Cutting planes from counting electrons and coupling spins: 6 electrons in 7 orbitals of Ti(CH₃)(CO)₂⁺ with its Ti–C2 bond stretched to 2.75 Å

Ti(CH₃)(CO)₂⁺, trigonal planar at the metal, with its Ti–C2 bond stretched from 2.08 to 2.75 Å. Its heavy atoms lie in the yz plane. Bond lengths in Å: C8–O9 1.15. We keep 6 electrons in 7 localized ROHF/def2-SVP orbitals of the triplet, and freeze the other 52. Filled in the mean field: 1 = π(C8–O9), 2 = σ(Ti–C2). Half filled: 3 = dxz(Ti), 4 = d(Ti). Empty: 5 = π*(C8–O9), 6 = d′(Ti), 7 = σ*(Ti–C2).

H = Σ h_pq E_pq + ½ Σ (pq|rs)(E_pq E_rs − δ_qr E_ps), where E_pq = a_p†a_q + b_p†b_q, and a and b annihilate up and down electrons. Our bounds are for this finite model, defined by these rounded integrals, with h_pq = h_qp, (pq|rs) = (qp|rs) = (rs|pq) and all others zero. Repulsion integrals under 4 were replaced by their mean field. All energies are in millihartree.
h11 = −2155, h22 = −1711, h33 = −2079, h44 = −2032, h55 = −1762, h66 = −2032, h77 = −1364, h13 = −15, h15 = 7, h24 = 113, h26 = 26, h27 = −24, h35 = 10, h47 = 3, h56 = −1, h67 = −73
(11|11) = 631, (11|22) = 131, (11|33) = 198, (11|44) = 201, (11|55) = 529, (11|66) = 189, (11|77) = 171, (22|22) = 447, (22|33) = 259, (22|44) = 258, (22|55) = 153, (22|66) = 267, (22|77) = 287, (33|33) = 612, (33|44) = 526, (33|55) = 256, (33|66) = 589, (33|77) = 288, (44|44) = 542, (44|55) = 253, (44|66) = 527, (44|77) = 280, (55|55) = 561, (55|66) = 246, (55|77) = 206, (66|66) = 620, (66|77) = 292, (77|77) = 255
(13|13) = 6, (15|15) = 147, (24|24) = 11, (26|26) = 8, (27|27) = 58, (34|34) = 23, (35|35) = 22, (36|36) = 13, (37|37) = 5, (46|46) = 23, (47|47) = 8, (57|57) = 4, (67|67) = 22
(11|13) = −32, (11|15) = −104, (11|24) = −6, (11|26) = −5, (11|27) = 13, (11|35) = 53, (11|46) = 4, (11|67) = 12, (22|13) = 7, (22|15) = 15, (22|26) = 26, (22|27) = −74, (22|35) = −20, (22|47) = −7, (33|13) = 18, (33|15) = 33, (33|24) = −48, (33|26) = −23, (33|27) = 38, (33|35) = −70, (33|46) = −5, (33|67) = 71, (44|13) = 15, (44|15) = 31, (44|24) = −52, (44|26) = −18, (44|27) = 34, (44|35) = −54, (44|46) = −5, (44|47) = −8, (44|67) = 60, (55|13) = −7, (55|15) = 18, (55|24) = −11, (55|26) = −8, (55|27) = 18, (55|35) = 47, (55|46) = 5, (55|67) = 21, (66|13) = 17, (66|15) = 34, (66|24) = −48, (66|26) = −24, (66|27) = 36, (66|35) = −68, (66|46) = −10, (66|67) = 73, (77|13) = 8, (77|15) = 27, (77|24) = −6, (77|26) = 5, (77|27) = −21, (77|35) = −16, (77|67) = 11
(13|15) = 26, (13|35) = −4, (15|35) = −5, (15|67) = 5, (24|26) = 4, (24|27) = −12, (24|35) = 8, (24|67) = −10, (26|27) = −16, (27|35) = −4, (27|47) = 7, (27|67) = 13, (34|45) = −4, (35|67) = −11, (46|47) = 4

How far can a lower bound on the energy E of the lowest triplet be raised by linear inequalities that can be derived by hand, with no new matrix conditions? The variational 2-RDM (two-electron reduced density matrix) lower bound, or bootstrap, is a semidefinite program. Its unknowns are the one- and two-body moments (expectation values), and it minimizes ⟨H⟩ under conditions that the true state meets. The moments that it finds, the minimizer, need not be those of any state. They can be taken real, and averaged over spin rotations. For an open shell, averaging over rotations makes the program smaller but the bound weaker. We start with the sum rules ⟨N⟩ = 6, ⟨E_pq N⟩ = 6⟨E_pq⟩ and ⟨S²⟩ = 2, and with ⟨O†O⟩ ≥ 0 for every O that removes two electrons (the P condition), adds two (Q) or moves one (G). At each step we try several further conditions, and keep the cheapest that gains at least half as much as the best.

For orbital 1, say, α1 = a1†a1, β1 = b1†b1, α1′ = 1 − α1, n1 = E11, m1 = 2 − n1, q1 = n1 − 1, S1 is its spin, and z1, s1 and d1 project on zero, single and double occupation. A configuration lists the number of electrons in each orbital. The upper bound comes from a trial state, here the lowest triplet eigenvector, at −7954.002. Its main configurations, with their weights rounded down, are 2211000 95.7%, 0211200 2.2%, 2011002 0.71%, 2011011 0.35%, 1211100 0.23%, 2111010 0.20%. Numbers are computed in floating point unless they are called proved. Proved bounds are rounded outwards. Unproved energies and gains can be off by 1 in their last digit, as we round them so that they add up. Working uses the printed numbers, an expectation value given without working uses the unrounded moments, and a 0 may be a small number rounded.

Step 1. P, Q and G give −7956.803, which leaves a gap of 2.801. We show a few of the moments, rounded, in units of 10⁻⁴. We mostly pick ones that differ a lot from the trial state's, or that a test below depends on.
moment | meaning | trial state | minimizer
d5 | π*(C8–O9) doubly occupied | 231 | 252
S1·S3 | spin correlation of π(C8–O9) and dxz(Ti) | 5 | 60
S1·S4 | spin correlation of π(C8–O9) and d(Ti) | 3 | 104
S2·S4 | spin correlation of σ(Ti–C2) and d(Ti) | −3 | −92
S3·S5 | spin correlation of dxz(Ti) and π*(C8–O9) | −7 | −213
E53 | an electron from dxz(Ti) to π*(C8–O9) | 0 | 231
E42E53 | electrons from σ(Ti–C2) to d(Ti) and from dxz(Ti) to π*(C8–O9) | −189 | −1435
Against the trial state, the minimizer changes the terms of H that move no electrons by +8.24. Among the others, it saves most on moving an electron from dxz(Ti) to π*(C8–O9) (−3.32), then two electrons from σ(Ti–C2) and dxz(Ti) to d(Ti) and π*(C8–O9) (−1.99), then an electron from d′(Ti) to σ*(Ti–C2) (−1.26).

To find the numbered tests, we scan thousands of simple inequalities at the minimizer, and pick a few that it breaks, favouring short ones with a large estimated gain.

(1) Let T = S1 + S3 + S5, the spin of π(C8–O9), dxz(Ti) and π*(C8–O9), and X = s3 − s1 − s5. If just 3 is singly occupied, X = 1 and a spin is left over, so T² ≥ ¾. Otherwise X ≤ 0. So T² ≥ ¾X.
⟨T² − ¾X⟩ = ⟨(3/2) s1 + (3/2) s5 + 2 S1·S3 + 2 S1·S5 + 2 S3·S5⟩ = (3/2)(30) + (3/2)(43) + 2(60) + 2(−18) + 2(−213) = −232.5, which is impossible. The trial state gives 64. Mixing in 232.5/296.5 ≈ 78% of the trial state would repair it, so alone it can close at most that much of the gap.

(2) X = α3 + α5 − β5 takes integer values, so X(X − 1) ≥ 0.
⟨½X(X − 1)⟩ = ⟨β5 + α3α5 − α3β5 − α5β5⟩ = 273 + 16 − 158 − 252 = −121, which is impossible. The trial state gives 15.7.

(3) While π(C8–O9) holds one electron, the other orbitals have spin ½ or 3/2, to make 1 in all. Then S1·S = ½(S² + S1² − (S − S1)²) is 1 or −½. So S1·S ≤ s1.
⟨S1·S⟩ = ⟨¾ s1 + S1·S2 + S1·S3 + S1·S4 + S1·S5 + S1·S6 + S1·S7⟩ = ¾(30) + 0 + 60 + 104 + (−18) + 2 + 0 = 170.5
⟨s1 − S1·S⟩ = 30 − 170.5 = −140.5, which is impossible. The trial state gives 14.1.

A condition's cost is its number of Lagrange multipliers: one for an equation or inequality, and r(r + 1)/2 for each spin block with r rows, which makes 3724 for P, Q and G. Its gain is the rise in the bound when we add it and solve again.
condition | cost | gain
(1) alone | 1 | 0.152
(2) alone | 1 | 0.319
(3) alone | 1 | 0.089
(1), (2) and (3) | 3 | 0.325
(3) for every choice of orbitals | 7 | 0.186
(2) for every choice of orbitals | 42 | 0.345
(1) for every choice of orbitals | 105 | 0.166
We keep (2) alone, and the gap falls to 2.482.

Step 2.
moment | meaning | trial state | minimizer
m1q3 | holes in π(C8–O9) times excess electrons in dxz(Ti) | 26 | −207
q3n5 | excess electrons in dxz(Ti) times electrons in π*(C8–O9) | 7 | −240
S2·S4 | spin correlation of σ(Ti–C2) and d(Ti) | −3 | −122
S3·S7 | spin correlation of dxz(Ti) and σ*(Ti–C2) | 1 | 42
E42E53 | electrons from σ(Ti–C2) to d(Ti) and from dxz(Ti) to π*(C8–O9) | −189 | −1346

(4) An orbital that is empty or doubly occupied acts as a spin ½ (Anderson's pseudospin), which adding a pair flips. W = ¼[(n1 − 1)(n3 − 1) + (E13² + E31²)] is a product of the pseudospins of π(C8–O9) and dxz(Ti). It is ¼ or −¾ if neither is singly occupied, and otherwise 0. So W ≤ ¼(1 − s3).
⟨¼(1 − s3) − W⟩ = ⟨¼ − ¼ q3 − ¼ s3 + ¼ m1q3 − ½ E31²⟩ = 2500 − ¼(13) − ¼(9889) + ¼(−207) − ½(10) ≈ −32, which is impossible. The trial state gives 11.4. So alone it can close at most 32/43.4 ≈ 74% of the gap.

(5) The spin of dxz(Ti) can couple to σ*(Ti–C2) only while that holds one electron, and S3·S7 is −¾ in a singlet and ¼ in a triplet. So S3·S7 ≤ ¼ s7.
⟨¼ s7 − S3·S7⟩ = ¼(66) − 42 = −25.5, which is impossible. The trial state gives 11.1. So alone it can close at most 25.5/36.6 ≈ 70% of the gap.

(6) X = α3 + β3 + α5 + β5 − β1′ − 1 takes integer values, so X(X − 1) ≥ 0.
⟨½X(X − 1)⟩ = ⟨1 + 2 β1′ − α3 − β3 − α5 − β5 − β1′α3 − β1′β3 − β1′α5 − β1′β5 + α3β3 + α3α5 + β3α5 + α3β5 + β3β5 + α5β5⟩ = 10000 + 2(268) − 5007 − 5007 − 272 − 272 − 80 − 85 − 253 − 264 + 62 + 66 + 86 + 86 + 66 + 252 = −86, which is impossible. The trial state gives 0.

condition | cost | gain
(4) alone | 1 | 0.062
(5) alone | 1 | 0.029
(6) alone | 1 | 0.144
(3) for every choice of orbitals | 7 | 0.027
(4) for every choice of orbitals | 42 | 0.069
(5) for every choice of orbitals | 42 | 0.095
(6) for every choice of orbitals | 105 | 0.170
(1) for every choice of orbitals | 105 | 0.000
The last addition has cut the gain of (3) for every choice of orbitals from 0.186 to 0.027. We keep (6) alone, and the gap falls to 2.338.

Step 3.
moment | meaning | trial state | minimizer
n6 | electrons in d′(Ti) | 71 | 194
S2·S4 | spin correlation of σ(Ti–C2) and d(Ti) | −3 | −123
S3·S7 | spin correlation of dxz(Ti) and σ*(Ti–C2) | 1 | 44
S4·S7 | spin correlation of d(Ti) and σ*(Ti–C2) | 0 | 41
E42E53 | electrons from σ(Ti–C2) to d(Ti) and from dxz(Ti) to π*(C8–O9) | −189 | −1317

(7) The spin of d(Ti) can couple to σ*(Ti–C2) only while that holds one electron. So S4·S7 ≤ ¼ s7.
⟨¼ s7 − S4·S7⟩ = ¼(64) − 41 = −25, which is impossible. The trial state gives 12.2. So alone it can close at most 25/37.2 ≈ 67% of the gap.

(8) W = S6·S7 − 2 S3·S7 vanishes unless σ*(Ti–C2) has an unpaired electron. If only orbital 6 has one too, W ≥ −¾, and if only 3 has, W ≥ −½. If both have, W is −¼ in the quartet and ¼ ± ½√7 in the doublets. So, rounding down, W ≥ −(9/8) s7.
⟨(9/8) s7 + S6·S7 − 2 S3·S7⟩ = (9/8)(64) + (−41) − 2(44) = −57, which is impossible. The trial state gives 24.2. So alone it can close at most 57/81.2 ≈ 70% of the gap.

(9) The spin of σ(Ti–C2) can't pair fully with d(Ti) and d′(Ti) at once. They have spin j ≤ 1, and its product with a spin ½ is at least −(j + 1)/2. So S2·(S4 + S6) ≥ −s2.
⟨s2 + S2·S4 + S2·S6⟩ = 83 + (−123) + (−35) = −75, which is impossible. The trial state gives 18.7. So alone it can close at most 75/93.7 ≈ 80% of the gap.

condition | cost | gain
(7) alone | 1 | 0.027
(8) alone | 1 | 0.033
(9) alone | 1 | 0.040
(7), (8) and (9) | 3 | 0.084
(7) for every choice of orbitals | 42 | 0.088
(5) for every choice of orbitals | 42 | 0.088
(4) for every choice of orbitals | 42 | 0.002
(9) for every choice of orbitals | 105 | 0.059
(8) for every choice of orbitals | 210 | 0.084
We keep (7), (8) and (9), and the gap falls to 2.254.

Step 4. The unit is now 10⁻⁵.
moment | meaning | trial state | minimizer
d5 | π*(C8–O9) doubly occupied | 2306 | 2477
s3 | dxz(Ti) singly occupied | 99809 | 98883
m1n5 | holes in π(C8–O9) times electrons in π*(C8–O9) | 9700 | 10271
S2·S4 | spin correlation of σ(Ti–C2) and d(Ti) | −28 | −609
E42E53 | electrons from σ(Ti–C2) to d(Ti) and from dxz(Ti) to π*(C8–O9) | −1895 | −12553
Against the trial state, the minimizer changes the terms of H that move no electrons by +5.63. Among the others, it saves most on moving two electrons from σ(Ti–C2) and dxz(Ti) to d(Ti) and π*(C8–O9) (−1.71), then a pair from π(C8–O9) to π*(C8–O9) (−1.05), then an electron from d′(Ti) to σ*(Ti–C2) (−1.02).

(10) The spin of π*(C8–O9) can't pair fully with π(C8–O9) and dxz(Ti) at once. They have spin j ≤ 1. So S5·(S1 + S3) ≥ −s5.
⟨s5 + S1·S5 + S3·S5⟩ = 451 + (−167) + (−338) = −54, which is impossible. The trial state gives 182. So alone it can close at most 54/236 ≈ 23% of the gap.

(11) W = 2 S3·S5 + S1·S5 vanishes unless π*(C8–O9) has an unpaired electron. If only orbital 3 has one too, W ≥ −3/2, and if only 1 has, W ≥ −¾. If both have, W is ¾ in the quartet and −¾ ± ½√3 in the doublets. So, rounding down, W ≥ −(13/8) s5.
⟨(13/8) s5 + 2 S3·S5 + S1·S5⟩ = (13/8)(451) + 2(−338) + (−167) ≈ −110, which is impossible. The trial state gives 366. So alone it can close at most 110/476 ≈ 23% of the gap.

(12) X = α3 + α5 + β5 − α1′ − β1′ takes integer values, so X(X − 1) ≥ 0.
⟨½X(X − 1)⟩ = ⟨α1′ + β1′ + α1′β1′ − α1′α3 − β1′α3 − α1′α5 − β1′α5 − α1′β5 − β1′β5 + α3α5 + α3β5 + α5β5⟩ = 2661 + 2661 + 2525 − 1213 − 1087 − 2624 − 2512 − 2512 − 2624 + 975 + 1200 + 2477 = −73, which is impossible. The trial state gives 0.3.

condition | cost | gain
(10) alone | 1 | 0.014
(11) alone | 1 | 0.019
(12) alone | 1 | 0.029
(10), (11) and (12) | 3 | 0.046
(5) for every choice of orbitals | 42 | 0.015
(4) for every choice of orbitals | 42 | 0.004
(10) for every choice of orbitals | 105 | 0.016
(12) for every choice of orbitals | 105 | 0.032
(11) for every choice of orbitals | 210 | 0.021
We keep (12) alone, and the gap falls to 2.225.

Step 5. The unit is now 10⁻⁴.
moment | meaning | trial state | minimizer
d5 | π*(C8–O9) doubly occupied | 231 | 247
m2q4 | holes in σ(Ti–C2) times excess electrons in d(Ti) | 14 | 104
q4n7 | excess electrons in d(Ti) times electrons in σ*(Ti–C2) | −2 | 45
S2·S4 | spin correlation of σ(Ti–C2) and d(Ti) | −3 | −64
E42E53 | electrons from σ(Ti–C2) to d(Ti) and from dxz(Ti) to π*(C8–O9) | −189 | −1242

(13) W = ¼[(n4 − 1)(n7 − 1) + (E47² + E74²)] is a product of the pseudospins of d(Ti) and σ*(Ti–C2). It is ¼ or −¾ if neither is singly occupied, and otherwise 0. So W ≤ ¼(1 − s4).
⟨¼(1 − s4) − W⟩ = ⟨¼ + ¼ q4 − ¼ s4 − ¼ q4n7 − ½ E74²⟩ = 2500 + ¼(−9) − ¼(9938) − ¼(45) − ½(14) = −5, which is impossible. The trial state gives 3.9. So alone it can close at most 5/8.9 ≈ 56% of the gap.

(14) W = S3·S5 − S2·S5 vanishes unless π*(C8–O9) has an unpaired electron. If only orbital 3 has one too, W ≥ −¾, and if only 2 has, W ≥ −¼. If both have, W is 0 in the quartet and ±½√3 in the doublets. So, rounding down, W ≥ −⅞ s5.
⟨⅞ s5 + S3·S5 − S2·S5⟩ = ⅞(46) + (−35) − 17 = −11.75, which is impossible. The trial state gives 27.8. So alone it can close at most 11.75/39.55 ≈ 30% of the gap.

(15) X = m2 − q4 − n7, or 3 less the electrons in σ(Ti–C2), d(Ti) and σ*(Ti–C2), takes integer values, so X² ≥ X.
⟨X⟩ = ⟨m2 − q4 − n7⟩ = 398 − (−9) − 236 = 171
⟨X²⟩ = ⟨1 + m2 + n7 + 2 z2 − s4 + 2 d7 − 2 m2q4 − 2 m2n7 + 2 q4n7⟩ = 10000 + 398 + 236 + 2(152) − 9938 + 2(85) − 2(104) − 2(461) + 2(45) = 130
⟨½X(X − 1)⟩ = ½(130) − ½(171) = −20.5, which is impossible. The trial state gives 5.8. So alone it can close at most 20.5/26.3 ≈ 78% of the gap.

A triangle inequality says that the probabilities of an occupation pattern on three spin orbitals and of its opposite have a nonnegative sum.
condition | cost | gain
(13) alone | 1 | 0.002
(14) alone | 1 | 0.008
(15) alone | 1 | 0.016
(11) alone | 1 | 0.017
(13), (14) and (15) | 3 | 0.023
(15) for every choice of orbitals | 35 | 0.016
(13) for every choice of orbitals | 42 | 0.002
(14) for every choice of orbitals | 210 | 0.019
(11) for every choice of orbitals | 210 | 0.021
all triangle inequalities | 728 | 0.068
We keep all triangle inequalities, and the gap falls to 2.157.

Erdahl's T1 condition is ⟨O†O + OO†⟩ ≥ 0 for any sum O of products of three annihilators. The three-body terms cancel. T2 is like T1, but for products of a creator followed by two annihilators. T2′ extends T2 by letting each of its two squares add its own single annihilators, on any of the same orbitals, to O.
These five additions cost 734, and close 23% of the gap. Leaving out each addition in turn would lose 0.000, 0.017, 0.050, 0.001 and 0.068. So (2) could now be dropped. For comparison, P, Q and G would leave 0.767 with all of T1 at a cost of 6958, or 0.093 with all of T2′ at a cost of 74781. On top of all of T2′, our inequalities would still gain 0.003, so it doesn't imply them all.

For the member of the multiplet with Sz = S, which S₊ annihilates, instead of the average over rotations, P, Q and G alone would cost 10675 and leave an energy gap of 0.362.

For the conditions that we kept, the Lagrange multipliers write H as a constant plus terms with nonnegative expectation values (a sum-of-squares certificate, too long to print). Rounding them and the trial state, checking in exact arithmetic and rounding the result outwards proves −7956.159 ≤ E ≤ −7954.001.
Evaluating the certificate in the trial state shows where the remaining gap is, rounded so as to add up: 0.177 in P, 0.104 in Q, 1.778 in G, 0.053 in (7), (8) and (9) and 0.045 in all triangle inequalities. The other conditions have under 0.001 each.